Exactly solvable pieces for the spin-1/2 Heisenberg model on the martini lattice with centred triangles, J = (1, 1, 1)

Spins 1/2 sit on the infinite martini lattice with centred triangles. Its 2D cell has five sites (A1 to A3, B, C), and B(0,−1) is B shifted by (0,−1) cells. Each cell's nine bonds form three symmetry classes:
class 1, J₁ = 1: A1–A2, A1–A3, A2–A3 (making triangles)
class 2, J₂ = 1: A1–B(0,−1), A2–B, A3–B(−1,0) (making three-arm stars)
class 3, J₃ = 1: A1–C, A2–C, A3–C (spokes, making three-arm stars)
H = Σ J Sᵢ·Sⱼ counts each bond once, with ħ = 1. Bound the ground-state energy per site, e.

Decimal bounds are rounded outwards (lower ones down, upper ones up). Gaps and percentages come from the printed numbers.

Let cₖ be the mean of ⟨S·S⟩ over class k. The classes have 3/5, 3/5 and 3/5 bonds per site, so e = (3/5)c₁ + (3/5)c₂ + (3/5)c₃. An operator inequality on a small piece, averaged over its symmetry copies, constrains c₁, c₂ and c₃ in any state. Minimizing e under such constraints gives a lower bound. A piece's sites are numbered as listed, and a sum of spins shares its letter with its quantum number.

Single bonds allow −3/4 ≤ c₁, c₂, c₃ ≤ 1/4, so e ≥ −27/20, with the optimum c = (−3/4, −3/4, −3/4).

Stars.
(a) On the three-arm star {B, A2, A1(0,1), A3(1,0)}, K = S₂+S₃+S₄ and T = S₁+K give S₁·K = (1/2)T(T+1) − (1/2)K(K+1) − 3/8, with minimum −5/4 at (K, T) = (3/2, 1) (next −3/4 at (1/2, 0), then 1/4 at (1/2, 1)). Its three bonds of class 2 give 3c₂ ≥ −5/4, which the last optimum's −9/4 violates.
(b) The three-arm star {C, A1, A2, A3} has the levels of (a). Its three bonds of class 3 give 3c₃ ≥ −5/4, which the last optimum's −9/4 violates.
(c) On the four-arm star {A1, A2, A3, C, B(0,−1)}, K = S₂+S₃+S₄+S₅ and T = S₁+K give S₁·K = (1/2)T(T+1) − (1/2)K(K+1) − 3/8, with minimum −3/2 at (K, T) = (2, 3/2) (next −1 at (1, 1/2), then 0 at (0, 1/2)). Its bonds 1–2, 1–3 (class 1), 1–5 (class 2) and 1–4 (class 3) give 2c₁ + c₂ + c₃ ≥ −3/2, which the last optimum's −3 violates.
By (a), (b) and (c), e = (1/10)(3c₂) + (1/10)(3c₃) + (3/10)(2c₁ + c₂ + c₃) ≥ −1/8 − 1/8 − 9/20 = −7/10, now at c = (−1/3, −5/12, −5/12).

Simplices.
(d) On the triangle {A1, A2, A3}, T = S₁+S₂+S₃ gives S₁·S₂ + S₁·S₃ + S₂·S₃ = (1/2)T(T+1) − 9/8, with minimum −3/4 at T = 1/2 (next 3/4 at 3/2). Its three bonds of class 1 give 3c₁ ≥ −3/4, which the last optimum's −1 violates.
(e) The triangle {A1, A3, C} has the levels of (d). Its bonds 1–2 (class 1) and 1–3, 2–3 (class 3) give c₁ + 2c₃ ≥ −3/4, which the last optimum's −7/6 violates.
By (a), (d) and (e), e = (1/5)(3c₂) + (1/10)(3c₁) + (3/10)(c₁ + 2c₃) ≥ −1/4 − 3/40 − 9/40 = −11/20, now at c = (−1/4, −5/12, −1/4).

Complete multipartite pieces gain nothing, as c = (−1/4, −5/12, −1/4) still satisfies the one inequality kept for these pieces: 2c₁ + 2c₃ ≥ −2, from equal weights on the square {A1, A2, A3, C} (opposite corners first).

Pieces with weighted inner bonds.
(f) On the tetrahedron {C, A1, A2, A3}, K = S₂+S₃+S₄ and T = S₁+K give 3S₁·K + S₂·S₃ + S₂·S₄ + S₃·S₄ = (3/2)T(T+1) − K(K+1) − 9/4, with minimum −3 at (K, T) = (1/2, 0) and (3/2, 1) (next 0 at (1/2, 1), then 3 at (3/2, 2)). Its bonds 2–3, 2–4, 3–4 (class 1) and 1–2, 1–3, 1–4 (class 3), counted with their weights, give 3c₁ + 9c₃ ≥ −3, which the last optimum's −3 just meets.
(g) On the 5-site piece {A1, B(0,−1), A2, A3, C}, K = S₃+S₄+S₅, L = S₂+K and T = S₁+L give 3S₁·L + S₃·S₄ + S₃·S₅ + S₄·S₅ = (3/2)T(T+1) − (3/2)L(L+1) + (1/2)K(K+1) − 9/4, with minimum −15/4 at (K, L, T) = (1/2, 1, 1/2) and (3/2, 2, 3/2) (next −9/4 at (3/2, 1, 1/2)). Its bonds 1–3, 1–4, 3–4 (class 1), 1–2 (class 2) and 1–5, 3–5, 4–5 (class 3), counted with their weights, give 7c₁ + 3c₂ + 5c₃ ≥ −15/4, which the last optimum's −17/4 violates.
By (a), (f) and (g), e = (1/8)(3c₂) + (1/40)(3c₁ + 9c₃) + (3/40)(7c₁ + 3c₂ + 5c₃) ≥ −5/32 − 3/40 − 9/32 = −41/80, now at c = (−5/32, −5/12, −9/32).

Trial states give upper bounds.
Put A3, B and C down and A1 and A2 up, reversing with each step along the first axis. Then 2 of 3, 3 of 3 and 2 of 3 bonds are antiparallel, so c = (−1/12, −1/4, −1/12) and e ≤ −1/4 = −0.25.
On each antiparallel bond, with i up and j down, now apply exp(−2iθ SˣᵢSʸⱼ), and write s = sin θ, u = cos θ. These gates commute, and a partner of spin S shortens a site's mean spin by u^(2S). Summing 2S over a site's partners gives m = 3 (A1, A2, A3, B) and 2 (C). With g = uᵐ⁻¹, a gated bond's ⟨S·S⟩ is multiplied by gᵢgⱼ + s(gᵢ + gⱼ), and any other's by u^(2S) for each partner that its ends don't share:
  c₁ = (1/12)u² − (1/6)u⁴ − (1/3)su²
  c₂ = −(1/4)u⁴ − (1/2)su²
  c₃ = (1/12)u − (1/6)u³ − (1/6)su − (1/6)su²
At s = 0.4, c ≈ (−0.1596, −0.3444, −0.1690) and e ≤ −0.4038.
Or isolate the bonds {A1, A2}, {A3, C}, {B, A1(0,1)}, {A2(0,1), B(0,1)} and {A3(0,1), C(0,1)}, repeated by (1,0) and (1,−2). Rotation-averaged ground states make all other bonds vanish. So e ≤ (−5 × 3/4)/10 = −3/8 = −0.375.

Each row keeps the pieces above it, except in the last column. Gaps run from the exact fractions above to the −0.4038 of the gated state, relative to its magnitude.
pieces added | inequalities kept for these pieces (the strongest for each left side) | e ≥ | gap | e ≥ from these and single bonds
single bonds | 6 | −1.3500 | 234% | −1.3500
stars | 10 | −0.7000 | 73% | −0.7000
simplices | 3 | −0.5500 | 36% | −0.7500
complete multipartite pieces | 1 | −0.5500 | 36% | −1.0500
pieces with weighted inner bonds | 30 | −0.5125 | 27% | −0.6137
The last column also rests on:
  2c₁ + 2c₂ + 3c₃ ≥ −9/4, from weights 2 (1–2, 1–3, 1–4) and 1 (3–4) on the tailed triangle {A1, B(0,−1), A2, C}
  for simplices, e = (3/5)c₂ + (1/10)(3c₁) + (3/10)(c₁ + 2c₃) ≥ −9/20 − 3/40 − 9/40 = −3/4
  for complete multipartite pieces, e = (3/5)c₂ + (3/10)(2c₁ + 2c₃) ≥ −9/20 − 3/5 = −21/20
  for pieces with weighted inner bonds, e = (12/55)c₂ + (6/55)(2c₁ + 2c₂ + 3c₃) + (3/55)(7c₁ + 3c₂ + 5c₃) ≥ −9/55 − 27/110 − 9/44 = −27/44
Of the inequalities kept in all rows together, 35 aren't printed above, as no bound in the table needs them.

So −0.5125 ≤ e ≤ −0.4038. The gated state leaves slack 0.2168 in (a), 1.0002 in (f) and 0.7546 in (g). Multiplied by 1/8, 1/40 and 3/40, that is 25%, 23% and 52% of the gap of 0.1087. With e ≤ −0.4038, single bonds and the lettered inequalities force −0.250 ≤ c₁ ≤ 0.116; −0.417 ≤ c₂ ≤ −0.173; −0.372 ≤ c₃ ≤ −0.006.

Varying J₂ alone needs no new inequality. The bound is then a broken line:
J₂ | optimal c | e ≥
0 to 3/8 | (−1/4, −1/4, −1/4) | −3/10 − (3/20)J₂
3/8 to 2 | (−5/32, −5/12, −9/32) | −21/80 − (1/4)J₂